Bounds on the spin states of a ligand-bridged ring of three spin-1/2 ions, with an extra electron

The cluster has six orbitals and 10 electrons, with model parameters in eV:
- ions A, B and C: orbital d₁ at ε = −2; U = 5
- ligands L, M and P: orbital p at ε = 0; no interaction
Each atom has Σ εᵢnᵢ + U Σ nᵢ↑nᵢ↓. The hopping −t Σσ (c†ᵢσ cⱼσ + h.c.) has t = 1 for A(d₁)–L(p), B(d₁)–L(p), B(d₁)–M(p), C(d₁)–M(p), C(d₁)–P(p) and A(d₁)–P(p).

E(S) is this finite model's lowest energy with total spin S, measured from −3 eV, the rounded minimum without hopping. Which spin is lowest, and how much of the Hilbert space does a proof need?

Bounds are rounded outwards (lower ones down, upper ones up, after a tiny safety margin that can shift even round values). Unless stated otherwise, differences and percentages come from the printed numbers, and those marked ≤ are rounded up.

Write n(s) for an atom with n electrons and spin s. The atomic multiplets used below are
- A, B and C: 0(0) at 0; 1(1/2) at −2; 2(0) at 1
- L, M and P: 0 for any filling

Sort the states of spin S into classes by the multiplet on each atom, merging classes that differ by a symmetry of the bond pattern. If a state's parts have lengths xₖ, then ⟨H⟩ ≥ Σ fₖxₖ² − 2Σ τₖₗxₖxₗ, where fₖ is class k's atomic energy and τₖₗ, for l < k, is the norm of the hopping between two classes. So this comparison matrix's lowest eigenvalue bounds E(S) from below. The matrix has six classes for S = 0 and four classes for S = 1.

class | A L B M C P | f | τ to earlier rows, S = 0 | τ to earlier rows, S = 1 | x² at the bound, S = 0 | true weight
1 | 2(0) 2(0) 1(1/2) 2(0) 1(1/2) 2(0) | 0 | – | – | 0.631 | 0.631
2 | 2(0) 2(0) 1(1/2) 2(0) 2(0) 1(1/2) | 3 | 2.00 to 1 | 1.73 to 1 | 0.170 | 0.170
3 | 2(0) 2(0) 2(0) 2(0) 1(1/2) 1(1/2) | 3 | 1.41 to 1 | 1.41 to 1 | 0.145 | 0.145
4 | 2(0) 2(0) 2(0) 2(0) 0(0) 2(0) | 5 | 2.00 to 3 | no such state | 0.013 | 0.013
5 | 2(0) 2(0) 2(0) 1(1/2) 2(0) 1(1/2) | 6 | 2.00 to 2, 1.41 to 3 | 1.73 to 2, 1.41 to 3 | 0.031 | 0.031
6 | 2(0) 2(0) 2(0) 2(0) 2(0) 0(0) | 6 | 2.00 to 3 | no such state | 0.010 | 0.010

With their entries unrounded, the matrices' lowest eigenvalues are at least −1.7157 and −1.3589. Next, keep all states below a cut in f. Alone they give an upper bound. Keeping their coupling to the rest, whose own block is replaced by floors from its comparison matrix, gives a lower bound. For S = 0 the cuts keep 3 and 15 of 21 states. The last row is a verified diagonalization, and the others took 0.07 s in all.

method | E(0) | E(1)
classes by charge alone | ≥ −1.716 | ≥ −1.359
classes by multiplet | ≥ −1.716 | ≥ −1.359
cut at 1 eV | [−1.716, 0.001] | [−1.359, 0.001]
cut at 6 eV | [−1.716, −1.428] | [−1.303, −1.192]
all states | [−1.7157, −1.7156] | [−1.3028, −1.3027]

For S = 0 the multiplet bound is tight to 10⁻⁶ eV before rounding. The ground state is a singlet, and the triplet is 412.8 to 413.0 meV higher. Given its upper bound, the rows down to classes by charge alone already exclude the other spin shown.

With every hopping scaled, the bound by multiplet and a numerical eigenvector give these brackets.

factor | E(0) | E(1) | width/|E(0)|
0.25 | [−0.12369, −0.12368] | [−0.10242, −0.10182] | ≤0.01%
0.5 | [−0.47954, −0.47953] | [−0.3912, −0.3839] | ≤0.01%
1.5 | [−3.34574, −3.34573] | [−2.613, −2.475] | ≤0.01%
2 | [−5.14764, −5.14763] | [−4.001, −3.772] | ≤0.01%